Is there a gap in a qutrit chain with the moves 10 ↔ 20 and 11 ↔ 22?

Each site of an infinite chain has the states |0⟩, |1⟩, |2⟩, and H = Σhᵢ, where hᵢ acts on 2 consecutive sites as 3P₁ + P₂ + P₃, with orthogonal projectors on
P₁: 2|10⟩ − 3|20⟩
P₂: |11⟩ − 2|22⟩
P₃: |12⟩
Bound Δ, the infimum of the positive spectrum over all finite defects and domain walls between zero-energy states.

All bounds are rounded outwards (lower ones down, upper ones up). The percentage width comes from the printed bounds, as does the percentage after “at least”, which is rounded down.

The moves conserve the count N(1) + N(2). Up to period 3, the repeating pattern on which no term acts is 0.

Upper bounds. H maps a finite defect in such patterns only to other shapes and positions of it, and any positive level among these is at least Δ. A search of hundreds of defects for low levels gave these examples:
- …000 1 000… and …000 2 000… form a closed class, which stays in place. On it 13H = [[12,−18], [−18,27]]. Here there is 1 zero mode, and the next level is 3.
- …000 11 000…, …000 22 000…, …000 12 000… and …000 21 000… form a closed class, which stays in place. On it 65H = [[73,−26,−90,0], [−26,187,0,−90], [−90,0,200,0], [0,−90,0,60]]. Here the lowest level is at most 0.104897, a root of 845x⁴ − 6760x³ + 15275x² − 7020x + 576.

On 3 sites, h₁+h₂ splits the strings on which it acts into connected classes:
010 020 (and 3 more with this spectrum): [[12,−18], [−18,27]]/13, eigenvalues 0, 3
011 022: [[1,−2], [−2,4]]/5, eigenvalues 0, 1
012 (and 2 more with this spectrum): 1
110 120 210 220: [[73,−90,0,−26], [−90,200,0,0], [0,0,60,−90], [−26,0,−90,187]]/65, characteristic polynomial 845x⁴ − 6760x³ + 15275x² − 7020x + 576, eigenvalues 0.105, 0.473, 3.53, 3.90
111 122 221 (and 1 more with this spectrum): [[2,−2,−2], [−2,9,0], [−2,0,4]]/5, characteristic polynomial (x − 1)(25x² − 50x + 4), eigenvalues (5 − √21)/5, 1, (5 + √21)/5

Lower bounds. Let εₘ be the least nonzero level of m consecutive terms with open ends. Terms more than 1 apart commute, so their products are ≥ 0, and ‖h‖ ≤ 3. Squaring the block and adding its translates, as Knabe did, then gives Δ ≥ (mεₘ − 3)/(m − 1), which no length below makes positive. More flexibly, a semidefinite program makes Σᵢⱼhᵢhⱼ/(m − |i − j|) − γΣhᵢ/m + Y⊗1 − 1⊗Y ≥ 0 on the block, where Y acts on the excited states of m − 1 terms, within each class of strings that they connect. Over all translates Y cancels and only distant products are missing, so H² ≥ γH and Δ ≥ γ.
m | largest matrix | εₘ ≥ | in the class of | unknowns in Y | γ | seconds
2 | 4 | 0.0834 | 111 | 3 | fails (≈ −0.83) | 0.02
3 | 8 | 0.0834 | 0111 | 30 | 0.104896 | 0.1
4 | 16 | 0.0834 | 00111 | – | not run | 0.03
5 | 32 | 0.0834 | 000111 | – | not run | 0.09
6 | 64 | 0.0834 | 0000111 | – | not run | 0.2
7 | 128 | 0.0834 | 00000111 | – | not run | 0.5
8 | 256 | 0.0834 | 000000111 | – | not run | 1

What mattered at m = 3. Each version of that inequality is limited by a worst block state (uncertified), whose products at distance 0, 1, … add up to about the best γ, in units of its energy. With Y = 0 it has 52, 40, 8% of its energy on successive terms (averaged over degenerate states), whereas Y forces equal shares.
version | % of its energy in the leading parts of h | products by distance | γ
Y = 0 | P₃: 41, P₁: 31, P₂: 28 | 1.617, −2.231, ≈0 | none
no products beyond distance 1 | P₃: 45, P₂: 31, P₁: 24 | 1.472, −1.367 | 0.104896
full | P₃: 45, P₂: 31, P₁: 24 | 1.472, −1.367, ≈0 | 0.104896

So 0.104896 ≤ Δ ≤ 0.104897, a width of under 0.001% of the upper bound. The level ε₈ ≤ 0.0835, with ≈0, ≈0, ≈0, ≈0, ≈0, ≈0, 50, 50% of its energy on successive terms (averaged over its degenerate states), lies at least 20% below Δ: the ends put it inside the bulk gap.